Spectral gap of a quantum graph with nine vertices and 15 wires

The wires are AH, EF, FG, FI of length 1; AB, BG, CF, CG, DE, DI, HI of length 2; AC, BD, EH, GI of length 4. The Hamiltonian is −d²/dx², with ψ continuous and outgoing slopes that add up to zero at each vertex, so λ₁ = 0. Bound the gap λ₂. How far does it rise when two vertices are merged?

Bounds are rounded outwards (lower ones down, upper ones up). Percentages and ratios come from the printed bounds.

No single cut disconnects the graph, so rearrangement compares it with a ring of the same length 34: λ₂ ≥ π²/289 ≥ 0.0341.

From above, take ψ linear on each wire, with A = −5, B = −1, C = −8, D = 9, E = 5, F = 0, G = −3, H = −1, I = 3.

wire | ℓ | ∫ψ′² | ∫ψ | ∫ψ²
AB | 2 | 8 | −6 | 62/3
AC | 4 | 9/4 | −26 | 172
AH | 1 | 16 | −3 | 31/3
BD | 4 | 25 | 16 | 292/3
BG | 2 | 2 | −4 | 26/3
CF | 2 | 32 | −8 | 128/3
CG | 2 | 25/2 | −11 | 194/3
DE | 2 | 8 | 14 | 302/3
DI | 2 | 18 | 12 | 78
EF | 1 | 25 | 5/2 | 25/3
EH | 4 | 9 | 8 | 28
FG | 1 | 9 | −3/2 | 3
FI | 1 | 9 | 3/2 | 3
GI | 4 | 9 | 0 | 12
HI | 2 | 8 | 2 | 14/3
all | 34 | 771/4 | −7/2 | 654

With its mean removed, λ₂ ≤ (771/4)/(654 − (−7/2)²/34) = 26214/88895 ≤ 0.2949.

On all such functions, ∫ψ′² − 0.27∫ψ² has the diagonal (1.12, 0.53, 0.53, 0.53, 1.12, 3.05, 1.44, 1.12, 1.44) and the off-diagonals −1.045 for ℓ = 1, −0.59 for ℓ = 2 and −0.43 for ℓ = 4. Of its pivots 1.12, 0.219, 0.131, −1.82, 1.31, 2.47, 1.67, 0.554, 0.888, one is negative, so these functions' gap exceeds 0.27. The rest of a general ψ vanishes at the vertices, adds its energy without a cross term, and costs at least π²/16. By Cauchy–Schwarz, 1/λ₂ ≤ 1/0.27 + 16/π², so λ₂ ≥ 0.1877. Dividing the wires into equal elements, the same two arguments give:

length | nodes | lower | upper | width/upper | time
1 | 28 | 0.2339 | 0.2397 | 2.4% | 2 ms
1/2 | 62 | 0.2347 | 0.2362 | 0.64% | 4 ms
1/4 | 130 | 0.23498 | 0.23534 | 0.15% | 10 ms
1/8 | 266 | 0.235027 | 0.235116 | 0.038% | 50 ms

On a wire of length ℓ, a solution of energy k² is fixed by its end values, which allows an exact count. The number of levels below k² is Σ⌊kℓ/π⌋ plus the number of negative Gaussian pivots of the vertex matrix with diagonal Σ cot kℓ and off-diagonals −1/sin kℓ.

Here every kℓ is below π, so only the pivots count.

k | pivots, A to I | count
0.48481 | 2.20, 0.317, −0.641, 3.61, 1.79, 4.28, 1.02, 0.979, 0.0013 | 1
0.48482 | 2.20, 0.317, −0.642, 3.60, 1.79, 4.27, 1.02, 0.979, −0.0031 | 2

The count alone gives 0.2350407 ≤ λ₂ ≤ 0.2350505, and its lower bound is 6.9 times the first one.

Merging is one constraint, so the new gap lies between λ₂ and λ₃. The same count gives λ₃ ≤ 0.2813, and is repeated for eight of the 36 pairs, starting where the trial ψ differs most.

merged | trial ψ at its vertices | new λ₂ ≥ | new λ₂ ≤ | change of midpoint
C with D | −8, 9 | 0.27927 | 0.27928 | +19%
A with E | −5, 5 | 0.24908 | 0.24909 | +6.0%
C with F | −8, 0 | 0.26874 | 0.26875 | +14%
D with I | 9, 3 | 0.25481 | 0.25482 | +8.4%
E with F | 5, 0 | 0.24737 | 0.24738 | +5.2%
H with I | −1, 3 | 0.23842 | 0.23843 | +1.4%
B with G | −1, −3 | 0.23786 | 0.23787 | +1.2%
B with H | −1, −1 | 0.23620 | 0.23621 | +0.49%

Among these, the largest rise is 19%, for C with D.